The anatomy of a DQG certificate for H₃GePH₂ with Ge–H4 and Ge–H5 at 3.1 Å, (6e, 6o)

The model geometry is Cs, with these bond lengths in Å: Ge–P 2.33; P–H1, P–H2 1.42; Ge–H3 1.54; Ge–H4, Ge–H5 1.54. Angles: H3–Ge–P 113°, H4–Ge–P 108°, H1–P–Ge 94°. Dihedrals: H3–Ge–P–H1 47°, H4–Ge–P–H1 −75°, H5–Ge–P–H1 169°. From there Ge–H4 and Ge–H5 are set to 3.1 Å, the pieces moving rigidly. H is the Coulomb Hamiltonian of 6 electrons in the 6 natural orbitals of a ¹A′ CASSCF/cc-pVDZ solution, with 23 inner orbitals (17 a′, 6 a″) kept full. This finite model is defined by its integrals in double precision, and its lower bounds say nothing about the continuum.

Orbitals (Cs labels; main atomic weights):
1 (a′): σ(Ge–H3); H3 1s 50%, Ge 4p 27%
2 (a′): σ(Ge–H4, Ge–H5); Ge 4p 39%, H4/H5 1s 34%
3 (a″): σ(Ge–H4, Ge–H5); H4/H5 1s 70%, Ge 4p 28%
4 (a′): σ*(Ge–H4, Ge–H5); H4/H5 1s 65%, Ge 4p 17%
5 (a″): σ*(Ge–H4, Ge–H5); Ge 4p 68%, H4/H5 1s 29%
6 (a′): σ*(Ge–H3); H3 1s 42%, Ge 4p 41%

The determinant Φ with occupations |222000⟩ lies at −2418.6247 hartree. E is H's lowest singlet eigenvalue, in millihartree (mEh) from there, and −E will be called the correlation energy. Which spin and symmetry blocks of the D, Q and G conditions carry the lower bound, and which squares hold its slack?

Energy bounds are rounded outwards (lower ones down, upper ones up). The gaps and percentages that follow come from the printed numbers, except the channels' shares in Φ and Ψ, which are rounded to add up to 100%.

⟨H⟩ is linear in the one- and two-electron density matrices (the moments), so its minimum under conditions that every state obeys is a lower bound, here certified in interval arithmetic. The minimizing moments are called the optimum. With annihilators a, occupations n = a†a and their total N, ⟨B†B⟩ ≥ 0 for any linear combination B of monomials aa (D), a†a† (Q) or a†a (G). For aaa (T1) or a†aa (T2), the three-electron terms cancel in ⟨B†B + BB†⟩ ≥ 0. T2′ is ⟨B†B + CC†⟩ ≥ 0, where C is of type a†aa and B adds single annihilators to it. The moments are spin-invariant, and obey the sum rules ⟨X(N − 6)⟩ = ⟨XS_z⟩ = 0 for X = 1 or a†a. So the 6 electrons form 6 singlet and 9 triplet pairs, as do the 6 holes. The singlet operators are P(p,q) = (a_p↑a_q↓ + a_q↑a_p↓)/√2, P(p,p) = a_p↑a_p↓ and C(p,q) = (a†_p↑a_q↑ + a†_p↓a_q↓)/√2, and the triplets are represented by R(p,q) = a_p↑a_q↑ and M(p,q) = a†_p↑a_q↓. Each condition thus splits into a singlet and a triplet channel, which are matrices with a row for each operator.

Full CI (95 ¹A′ functions) gives a state Ψ with the leading weights |222000⟩ 0.580, |211110⟩ 0.161, |220200⟩ 0.142, |202200⟩ 0.029, |200220⟩ 0.028, |220020⟩ 0.018 and occupations 1.978, 1.672, 1.428, 0.596, 0.305, 0.022. With such a weight, Φ may lie well above the Hartree–Fock determinant, which would make relative gaps look smaller. Ψ proves E ≤ −179.6205 and is numerically exact, so a lower bound's gap to that is its own slack. DQG gives E ≥ −184.14 in 0.07 s, a gap of 4.5195 mEh, or 2.5% of the correlation energy.

The multipliers found write H − L = Σ w B†B, with L the bound and w ≥ 0 in mEh, up to the sum rules and the spin average. So in Φ the squares add up to −L = 184.14 mEh. These are the largest, with the leading terms of each normalized B (all such details are uncertified).
block | terms of B that annihilate Φ | its other terms | w | ⟨B†B⟩ in Φ | product
G singlet A″ | 0.54 C(3,4) − 0.47 C(4,5) − 0.41 C(2,3) + … | 0.32 C(4,3) + 0.10 C(5,2) + … | 497 | 0.11 | 54.7
G singlet A′ | 0.50 C(1,6) − 0.49 C(3,5) − 0.47 C(2,4) + … | −0.28 C(4,2) − 0.25 C(5,3) + 0.17 C(3,3) − 0.10 C(2,2) + 0.06 C(6,1) + … | 347 | 0.14 | 48.6
G singlet A′ | 0.46 C(1,6) + 0.42 C(6,6) − 0.26 C(4,4) + … | 0.43 C(1,1) − 0.26 C(3,3) − 0.17 C(2,2) + 0.09 C(4,2) + 0.08 C(5,3) + … | 751 | 0.018 | 13.5
Q singlet A″ | 0.67 P†(2,3) − 0.63 P†(3,4) − 0.18 P†(2,5) + … | 0.34 P†(4,5) + … | 88.1 | 0.11 | 9.69
That is 69% of the sum.

In Ψ they add up to the gap, and the bound would be exact if every B annihilated Ψ. These are the largest there.
block | terms of B that annihilate Φ | its other terms | w | ⟨B†B⟩ in Ψ | product
G singlet A″ | 0.69 C(2,5) + 0.50 C(5,6) + 0.26 C(2,3) + … | 0.17 C(4,3) + 0.10 C(5,2) − 0.06 C(5,1) + … | 85.3 | 0.0063 | 0.537
G triplet A′ | 0.91 M(1,6) + 0.25 M(2,6) + 0.19 M(6,6) + … | −0.09 M(6,1) − 0.04 M(6,2) − 0.04 M(4,1) + 0.03 M(5,3) − 0.01 M(4,2) | 578 | 0.00074 | 0.428
G triplet A′ | 0.75 M(1,1) − 0.64 M(6,6) + … | none above 0.01 | 198 | 0.0019 | 0.376
G singlet A″ | 0.72 C(1,5) + 0.51 C(1,3) + 0.33 C(3,6) + … | −0.09 C(5,2) − 0.08 C(4,3) + 0.04 C(5,1) − 0.03 C(6,3) | 43.9 | 0.0065 | 0.285
That is 36% of the sum.

Each channel's share of those two sums, over all its squares before rounding, and the bound without it:
channel | rows | in Φ | in Ψ | E ≥ without it | factor on the gap
D singlet | 21 | 5% | 12% | −186.85 | ×1.60
D triplet | 15 | < 1% | 3% | −184.46 | ×1.07
Q singlet | 21 | 19% | 21% | −188.29 | ×1.92
Q triplet | 15 | < 1% | < 1% | −184.14 | ×1.00
G singlet | 36 | 67% | 38% | −266.8 | ×19.3
G triplet | 36 | 9% | 26% | −186.75 | ×1.58

Without the G singlet, the optimum violates G, for example on orbitals 2, 3 [σ(Ge–H4, Ge–H5)] and 4, 5 [σ*(Ge–H4, Ge–H5)]. Take B₁ = a†₄↑a₂↑, B₂ = a†₄↓a₂↓ and B₃ = a†₃↑a₅↑.
rounded mean of | Ψ | optimum
B₁†B₁ = n₂↑(1−n₄↑) = n₂↑ − n₂↑n₄↑ | 0.659 | 0.649
B₂†B₂ = n₂↓(1−n₄↓) = n₂↓ − n₂↓n₄↓ | 0.659 | 0.649
B₃†B₃ = (1−n₃↑)n₅↑ = n₅↑ − n₃↑n₅↑ | 0.110 | 0.222
B₁†B₂ = a†₂↑a₄↑a†₄↓a₂↓ = −a†₂↑a†₄↓a₄↑a₂↓ | 0.022 | 0.027
B₁†B₃ = a†₂↑a₄↑a†₃↑a₅↑ = a†₂↑a†₃↑a₅↑a₄↑ | −0.034 | −0.382
B₂†B₃ = a†₂↓a₄↓a†₃↑a₅↑ = a†₂↓a†₃↑a₅↑a₄↓ | −0.201 | −0.385
For B = B₁ + B₂ + 2B₃, the last column gives ⟨B†B⟩ = 0.649 + 0.649 + 4×0.222 + 2×0.027 − 4×0.382 − 4×0.385 = −0.828, against 0.862 in Ψ.

Without the Q singlet, the optimum violates Q, for example on orbitals 2, 3 [σ(Ge–H4, Ge–H5)] and 4 [σ*(Ge–H4, Ge–H5)]. Take B₁ = a†₄↑a†₄↓, B₂ = a†₃↑a†₃↓ and B₃ = a†₂↑a†₂↓.
rounded mean of | Ψ | optimum
B₁†B₁ = (1−n₄↑)(1−n₄↓) = 1 − n₄↑ − n₄↓ + n₄↑n₄↓ | 0.615 | 0.600
B₂†B₂ = (1−n₃↑)(1−n₃↓) = 1 − n₃↑ − n₃↓ + n₃↑n₃↓ | 0.200 | 0.185
B₃†B₃ = (1−n₂↑)(1−n₂↓) = 1 − n₂↑ − n₂↓ + n₂↑n₂↓ | 0.076 | 0.054
B₁†B₂ = a₄↓a₄↑a†₃↑a†₃↓ = a†₃↑a†₃↓a₄↓a₄↑ | −0.307 | −0.316
B₁†B₃ = a₄↓a₄↑a†₂↑a†₂↓ = a†₂↑a†₂↓a₄↓a₄↑ | −0.156 | −0.174
B₂†B₃ = a₃↓a₃↑a†₂↑a†₂↓ = a†₂↑a†₂↓a₃↓a₃↑ | 0.078 | 0.042
For B = B₁ + B₂ + B₃, the last column gives ⟨B†B⟩ = 0.600 + 0.185 + 0.054 − 2×0.316 − 2×0.174 + 2×0.042 = −0.057, against 0.121 in Ψ.

Without the D singlet, the optimum violates D, for example on orbitals 2, 3 [σ(Ge–H4, Ge–H5)] and 5 [σ*(Ge–H4, Ge–H5)]. Take B₁ = a₂↓a₂↑, B₂ = a₃↓a₃↑ and B₃ = a₅↓a₅↑.
rounded mean of | Ψ | optimum
B₁†B₁ = n₂↑n₂↓ | 0.748 | 0.761
B₂†B₂ = n₃↑n₃↓ | 0.628 | 0.638
B₃†B₃ = n₅↑n₅↓ | 0.066 | 0.043
B₁†B₂ = a†₂↑a†₂↓a₃↓a₃↑ | 0.078 | 0.105
B₁†B₃ = a†₂↑a†₂↓a₅↓a₅↑ | −0.140 | −0.127
B₂†B₃ = a†₃↑a†₃↓a₅↓a₅↑ | −0.136 | −0.161
For B = B₁ + B₂ + 5B₃, the last column gives ⟨B†B⟩ = 0.761 + 0.638 + 25×0.043 + 2×0.105 − 10×0.127 − 10×0.161 = −0.196, against 0.422 in Ψ.

Without the G triplet, the optimum violates G, for example on orbitals 2, 3 [σ(Ge–H4, Ge–H5)]. Take B₁ = a†₃↑a₂↓ and B₂ = a†₂↑a₃↓.
rounded mean of | Ψ | optimum
B₁†B₁ = n₂↓(1−n₃↑) = n₂↓ − n₂↓n₃↑ | 0.169 | 0.184
B₂†B₂ = (1−n₂↑)n₃↓ = n₃↓ − n₂↑n₃↓ | 0.047 | 0.056
B₁†B₂ = a†₂↓a₃↑a†₂↑a₃↓ = −a†₂↑a†₂↓a₃↓a₃↑ | −0.078 | −0.110
In the last column the cross term's size exceeds the Cauchy–Schwarz limit √(0.184×0.056) = 0.102. For B = B₁ + 2B₂, ⟨B†B⟩ = 0.184 + 4×0.056 − 4×0.110 = −0.032, against 0.045 in Ψ.

Without the D triplet, the optimum violates D, for example on orbitals 1 [σ(Ge–H3)], 2 [σ(Ge–H4, Ge–H5)] and 6 [σ*(Ge–H3)]. Take B₁ = a₆↑a₂↑ and B₂ = a₆↑a₁↑.
rounded mean of | Ψ | optimum
B₁†B₁ = n₂↑n₆↑ | 0.0081 | 0.0030
B₂†B₂ = n₁↑n₆↑ | 0.0016 | 0.0009
B₁†B₂ = n₆↑a†₂↑a₁↑ | −0.0029 | −0.0032
In the last column the cross term's size exceeds the Cauchy–Schwarz limit √(0.0030×0.0009) = 0.0016. For B = B₁ + B₂, ⟨B†B⟩ = 0.0030 + 0.0009 − 2×0.0032 = −0.0025, against 0.0039 in Ψ.

Dropping a single symmetry block of G gives these lower bounds, and factors on the gap.
symmetry | rows | singlet | triplet
A′ | 20 | −265.7 (×19.0) | −186.29 (×1.48)
A″ | 16 | −230.7 (×11.3) | −184.78 (×1.14)

Adding three-index channels to DQG, one at a time:
added | rows | E ≥ | gap closed | seconds
T1 doublet | 70 | −180.560 | 79% | 0.1
T1 quartet | 20 | −183.77 | 8.2% | 0.08
T2′ doublet | 222 | −179.7552 | 97% | 0.4
T2′ quartet | 90 | −181.006 | 69% | 0.1
all four | 402 | −179.7295 | 98% | 0.6